Two electrons in an elliptic quantum dot in a magnetic field

Two electrons in a trap with frequencies 1 and 1.5, and a magnetic field of cyclotron frequency 0.5, have the relative Hamiltonian H = p² + ¼[1.0625x² + 2.3125y²] − 0.25L + λ/r on ℝ², in oscillator units, with λ = 9 and L the angular momentum. E₁ ≤ E₂ ≤ … are its singlet levels that are even under inversion.

Bounds, including ρ, are rounded outwards (lower ones down, upper ones up), and the starting bound on E₁₀ is lowered by a further 0.001. Gaps come from the printed numbers.

At λ = 0 the modes have frequencies ½[√(2.5² + 0.5²) ∓ √(0.5² + 0.5²)], so the levels 0.9212(i + ½) + 1.6283(j + ½), with i + j even, begin with 1.2748 at (0, 0), 3.1172 at (2, 0), 3.8243 at (1, 1), 4.5314 at (0, 2), 4.9596 at (4, 0), 5.6667 at (3, 1), 6.3738 at (2, 2), 6.8020 at (6, 0), 7.0809 at (1, 3) and 7.5091 at (5, 1). The tangent 9/r ≥ 13.5/2.64 − 4.5r²/2.64³ takes 0.97827 off each squared trap frequency, leaving modes 0.1346 and 1.2350. So E₁ ≥ 5.798 from 5.1136 + 0.5 × 0.1346 + 0.5 × 1.2350 and E₂ ≥ 6.067 from 5.1136 + 2.5 × 0.1346 + 0.5 × 1.2350.

Trial functions are rᵏ exp(ilθ) exp(−0.325r²), with θ the angle from the x axis and |l| ≤ k ≤ D, where the two lowest powers of l = 0 enter only as 1 + λr to keep ⟨H²⟩ finite. H sends rᵏ to (l² − k²)rᵏ⁻² + λrᵏ⁻¹ + (1.3k + 1.3 − 0.25l)rᵏ + (0.155625 − 0.3125 cos²θ)rᵏ⁺², and between l = −2, 0 and 2, cos²θ has diagonal 1/2, 1/2, 1/2 and couplings 1/4 and 1/4.

Levels rise with λ, and if Eₙ₊₁ ≥ ρ, a state with mean η < ρ and variance σ² proves Eₙ ≥ η − σ²/(ρ − η). So start from E₁₀ ≥ 7.508, and raise λ while the Ritz value of E₉ (D = 28) stays under that.
λ | Ritz values just below η | η − σ²/(ρ − η) | from here on
0.5 | 5.19, 5.96, 6.61, 6.99 | 7.3698 − (1.1×10⁻¹⁶)/(7.508 − 7.3698) | E₉ ≥ 7.369
1.25 | 5.33, 5.54, 6.39, 6.96 | 7.2535 − (1.0×10⁻¹⁴)/(7.369 − 7.2535) | E₈ ≥ 7.253
1.75 | 4.97, 5.59, 5.79, 6.67 | 7.1791 − (9.0×10⁻¹⁹)/(7.253 − 7.1791) | E₇ ≥ 7.179
2.5 | 4.54, 5.37, 5.94, 6.17 | 7.0728 − (8.4×10⁻¹⁷)/(7.179 − 7.0728) | E₆ ≥ 7.072
4.25 | 4.53, 5.42, 6.24, 6.66 | 7.0051 − (3.8×10⁻¹⁷)/(7.072 − 7.0051) | E₅ ≥ 7.005
5 | 4.90, 5.78, 6.58 | 6.9561 − (2.0×10⁻¹⁶)/(7.005 − 6.9561) | E₄ ≥ 6.956
5.75 | 5.25, 6.13 | 6.9180 − (1.8×10⁻¹⁷)/(6.956 − 6.9180) | E₃ ≥ 6.917
7.25 | 5.90 | 6.7908 − (1.0×10⁻¹⁷)/(6.917 − 6.7908) | E₂ ≥ 6.79

At λ = 9, take ρ = 6.79. The same inequality, Temple's, now bounds E₁ from the unrounded η and σ². E₁'s gap is relative to its Coulomb shift 5.32.
D | functions | E₁ | σ² for E₁ | gap | time
4 | 12 | [4.81, 6.65] | 0.26 | 35% | 10 ms
6 | 24 | [6.46, 6.60] | 0.025 | 2.6% | 10 ms
8 | 40 | [6.5843, 6.5921] | 0.0015 | 0.15% | 20 ms
12 | 84 | [6.591845, 6.591862] | 3.1×10⁻⁶ | 0.00032% | 40 ms
16 | 144 | [6.591861101, 6.591861121] | 3.8×10⁻⁹ | 3.8×10⁻⁷% | 70 ms
Neither 3.1172 nor 6.067 could have served as Temple's ρ for E₁. E₁'s trial state has weights 0.0021, 0.0573, 0.5159, 0.3686, 0.0521, 0.0037, 0.0002 in l = −4, −2, 0, 2, 4, 6, 8, and under 0.0001 in each other l.